Anticommutation bounds for Ising bonds with mixed axes in a field on an offset stack of two triangles

With Pauli matrices X, Y, Z on 6 sites, H is the sum of
−2XᵢXⱼ on i–j = 2–3, 3–5, 4–6
−2ZᵢZⱼ on i–j = 1–3, 4–5
−YᵢYⱼ on i–j = 1–2, 2–4, 3–4, 5–6
−Zᵢ on every site
Bound its lowest eigenvalue E₀.

Bounds, including those on the stars' eigenvalues, are rounded outwards (lower ones down, upper ones up). Percentages come from the printed bounds.

The 15 terms alone give E₀ ≥ −5×2 − 10×1 = −20. If strings P anticommute in pairs, (Σ cP)² = Σ c². Split H into such groups, and add up their minima:
  −2X₂X₃ − Y₁Y₂ − Z₂ ≥ −√6
  −2X₃X₅ − 2Z₁Z₃ − Y₃Y₄ ≥ −3
  −2X₄X₆ − 2Z₄Z₅ − Y₂Y₄ ≥ −3
  −Y₅Y₆ − Z₅ ≥ −√2
  the 4 terms left, one by one, ≥ −4
So E₀ ≥ −√6 − 2×3 − √2 − 4×1 ≥ −13.864.

Halving some terms between two groups does better:
  −X₂X₃ − 2Z₁Z₃ − 0.5Y₁Y₂ ≥ −√5.25
  −X₂X₃ − 0.5Y₂Y₄ − Z₂ ≥ −1.5
  −X₃X₅ − 0.5Y₃Y₄ − Z₃ ≥ −1.5
  −X₃X₅ − 0.5Y₅Y₆ − Z₅ ≥ −1.5
  −X₄X₆ − 2Z₄Z₅ − 0.5Y₂Y₄ ≥ −√5.25
  −X₄X₆ − 0.5Y₃Y₄ − Z₄ ≥ −1.5
  −0.5Y₁Y₂ − Z₁ ≥ −√1.25
  −0.5Y₅Y₆ − Z₆ ≥ −√1.25
So E₀ ≥ −2×√5.25 − 4×1.5 − 2×√1.25 ≥ −12.819.

Or split H into stars, each with the field on a site and half of each of its bonds. Their lowest eigenvalues are at least −2.062 for {1}, −1.733 for {2}, −2.873 for {3}, −2.45 for {4}, −2.292 for {5} and −1.5 for {6}, so E₀ ≥ −12.91.

From above, take a stabilizer state with Z₁ = Z₂ = Z₃ = Z₄ = Z₅ = Z₆ = +1. Then Z₁Z₃ = Z₁·Z₃ = +1 and Z₄Z₅ = Z₄·Z₅ = +1. The other 7 terms average 0, as each anticommutes with one of these (X₂X₃ with Z₂, X₃X₅ with Z₃, X₄X₆ with Z₄, Y₁Y₂ with Z₁, Y₂Y₄ with Z₂, Y₃Y₄ with Z₃, Y₅Y₆ with Z₅). So E₀ ≤ −2×2 − 6×1 = −10.

Diagonalization certifies −11.71652 ≤ E₀ ≤ −11.71651. Relative to that upper bound, the groups are 9.4% off, the stars 10% and the stabilizer state 15%. A moment bound minimizes ⟨H⟩ requiring only ⟨O†O⟩ ≥ 0, for O in the span of 1 and:
  the 18 single Paulis (51 moments after symmetry): E₀ ≥ −14.184, 21% off
  the 15 terms, knowing only which anticommute (Lovász): E₀ ≥ −12.476, 6.5% off
  the terms, with their true products (83 moments): E₀ ≥ −12.256, 4.6% off
  + all strings on a site or bond (464 moments, 0.2 s): E₀ ≥ −11.71678, 0.0023% off
  + products of touching terms (541 moments, 0.3 s): E₀ ≥ −11.71652, <0.001% off
  + products of any two terms (764 moments, 0.8 s): E₀ ≥ −11.71652, <0.001% off

Uncertified means of each type of term:
term | Lovász | last relaxation | a ground state
XX | 0.525 | 0.429 | 0.429
ZZ | 0.788 | 0.790 | 0.790
YY | 0.321 | 0.193 | 0.193
Z | 0.815 | 0.869 | 0.869